The hyperfine ground state of a metal ion with 23 nuclei

A spin 3/2, S₁, has H = Σ A S₁·I (model values, MHz) with 1 × ⁵¹V (I = 7/2, A = 30), 6 × ¹H (I = 1/2, A = 8), 2 × ³¹P (I = 1/2, A = 5), 2 × ³¹P (I = 1/2, A = 4), 6 × ³¹P (I = 1/2, A = 2), 2 × ³¹P (I = 1/2, A = −6) and 4 × ¹⁹F (I = 1/2, A = −24). Bound the lowest energy E₀.

Bounds are rounded outwards (lower ones down, upper ones up), term by term in the sums for δ. Errors come from the printed bounds.

E₀ is at least the sum of the minima of H's parts, and for spins a ≤ b a dot product lies between −a(b+1) and ab. Nucleus by nucleus, E₀ ≥ −30×(3/2)×(7/2 + 1) − 6×8×(1/2)×(3/2 + 1) − 2×5×(1/2)×(3/2 + 1) − 2×4×(1/2)×(3/2 + 1) − 6×2×(1/2)×(3/2 + 1) − 2×6×(3/2)×(1/2) − 4×24×(3/2)×(1/2) = −381.

Call the groups' total spins S₂ to S₈. A star of bonds has no sign problem, so by Perron–Frobenius the ground state has each at its largest size, K = 7/2 for S₂, 6×1/2 = 3 for S₃, 2×1/2 = 1 for S₄, 2×1/2 = 1 for S₅, 6×1/2 = 3 for S₆, 2×1/2 = 1 for S₇ and 4×1/2 = 2 for S₈. Lieb–Mattis gives its total spin, S = |7/2 + 3 + 1 + 1 + 3 − 1 − 2 − 3/2| = 7. The collinear state gives E₀ ≤ −(3/2)×(30×7/2 + 8×3 + 5×1 + 4×1 + 2×3 + 6×1 + 24×2) = −297, and group by group E₀ ≥ −30×(3/2)×(7/2 + 1) − 8×(3/2)×(3 + 1) − 5×1×(3/2 + 1) − 4×1×(3/2 + 1) − 2×(3/2)×(3 + 1) − 6×(3/2)×1 − 24×(3/2)×2 = −366.

Slice the couplings into nested layers, each with one coupling to a sum of spins S(…):
  22 S₁·S₂ ≥ −22×(3/2)×(7/2 + 1) = −148.5
  3 S₁·S(2,3) ≥ −3×(3/2)×(13/2 + 1) = −33.75
  S₁·S(2,3,4) ≥ −1×(3/2)×(15/2 + 1) = −12.75
  2 S₁·S(2,3,4,5) ≥ −2×(3/2)×(17/2 + 1) = −28.5
  2 S₁·S(2…6) ≥ −2×(3/2)×(23/2 + 1) = −37.5
  −6 S₁·S₇ ≥ −6×(3/2)×1 = −9
  −24 S₁·S₈ ≥ −24×(3/2)×2 = −72
So E₀ ≥ −342.

The negative couplings give at least −81, and the positive ones can be treated better. Split S₁ into 3 spins 1/2, and minimize each alone. For spin 1/2 and A > 0 the ground state has every group up and the central spin down, mixed with single flip-flops. Its energy is −ΣAK/2 − δ, where the secular equation reads δ = Σ A²K/(2ΣAK + 2δ − A). Here 2ΣAK = 288 and A²K = 30²×7/2 = 3150, 8²×3 = 192, 5²×1 = 25, 4²×1 = 16, 2²×3 = 12. The right side falls with δ, so upper and lower bounds alternate, starting from half the largest A:
  δ ≤ 15 gives δ ≥ 3150/288 + 192/310 + 25/313 + 16/314 + 12/316 ≥ 10.93 + 0.61 + 0.07 + 0.05 + 0.03 = 11.69
  δ ≥ 11.69 gives δ ≤ 3150/281.38 + 192/303.38 + 25/306.38 + 16/307.38 + 12/309.38 ≤ 11.2 + 0.64 + 0.09 + 0.06 + 0.04 = 12.03
  δ ≤ 12.03 gives δ ≥ 3150/282.06 + 192/304.06 + 25/307.06 + 16/308.06 + 12/310.06 ≥ 11.167 + 0.631 + 0.081 + 0.051 + 0.038 = 11.968
  δ ≥ 11.968 gives δ ≤ 3150/281.936 + 192/303.936 + 25/306.936 + 16/307.936 + 12/309.936 ≤ 11.173 + 0.632 + 0.082 + 0.052 + 0.039 = 11.978
So E₀ ≥ −81 − 3×(288/4 + 11.978) = −332.934.

From above, couple spins of sizes a and b to c (a ⊗ b → c), step by step. In a coupled state Sᵢ acts as gᵢS(X) (projection theorem), with g = 1 at first. Joining X to Y adds the energy G times the product S(X)·S(Y), where G = Σ A gᵢgⱼ over the bonds between them:
  Align S(1,8) to 7/2: g = 3/7 for spin 3/2 and 4/7 for spin 2, inner bonds −24×3 = −72.
  Align S(2,3,4) to 15/2: g = 2/15 for spin 1, 2/5 for spin 3 and 7/15 for spin 7/2.
  S(1,8) with S(2,3,4), 7/2 ⊗ 15/2 → 4: product (20 − 15.75 − 63.75)/2 = −29.75, G = 30×(3/7)×(7/15) + 8×(2/5)×(3/7) + 5×(2/15)×(3/7) = 268/35, energy −227.8; g scales by (15.75 − 29.75)/20 = −7/10 and 17/10.
  S(1,2,3,4,8) with S₅, 4 ⊗ 1 → 5: product (30 − 20 − 2)/2 = 4, G = 4×(−3/10) = −1.2, energy −4.8; g scales by (20 + 4)/30 = 4/5 and 1/5.
  S(1…5,8) with S₇, 5 ⊗ 1 → 4: product (20 − 30 − 2)/2 = −6, G = −6×(−6/25) = 1.44, energy −8.64; g scales by (30 − 6)/20 = 6/5 and −1/5.
  S(1…5,7,8) with S₆, 4 ⊗ 3 → 7: product (56 − 20 − 12)/2 = 12, G = 2×(−36/125) = −0.576, energy −6.912.
So E₀ ≤ −72 − 227.8 − 4.8 − 8.64 − 6.912 = −320.152, with S = 7.

Diagonalizing 5582 states certifies −329.04 ≤ E₀ ≤ −329.03 MHz. Measured from the upper end, and relative to the 32.03 that it gains below the collinear state, the errors are 162% for nuclei, 115% for groups, 40% for layers, 12% for δ and 28% for the coupled state. At total Sᶻ = 7, ⟨Sᶻ⟩ ≈ −1.183 for S₁, 2.965 for S₂, 2.827 for S₃, 0.965 for S₄, 0.973 for S₅, 2.970 for S₆, −0.858 for S₇ and −1.660 for S₈, which add up to it apart from rounding.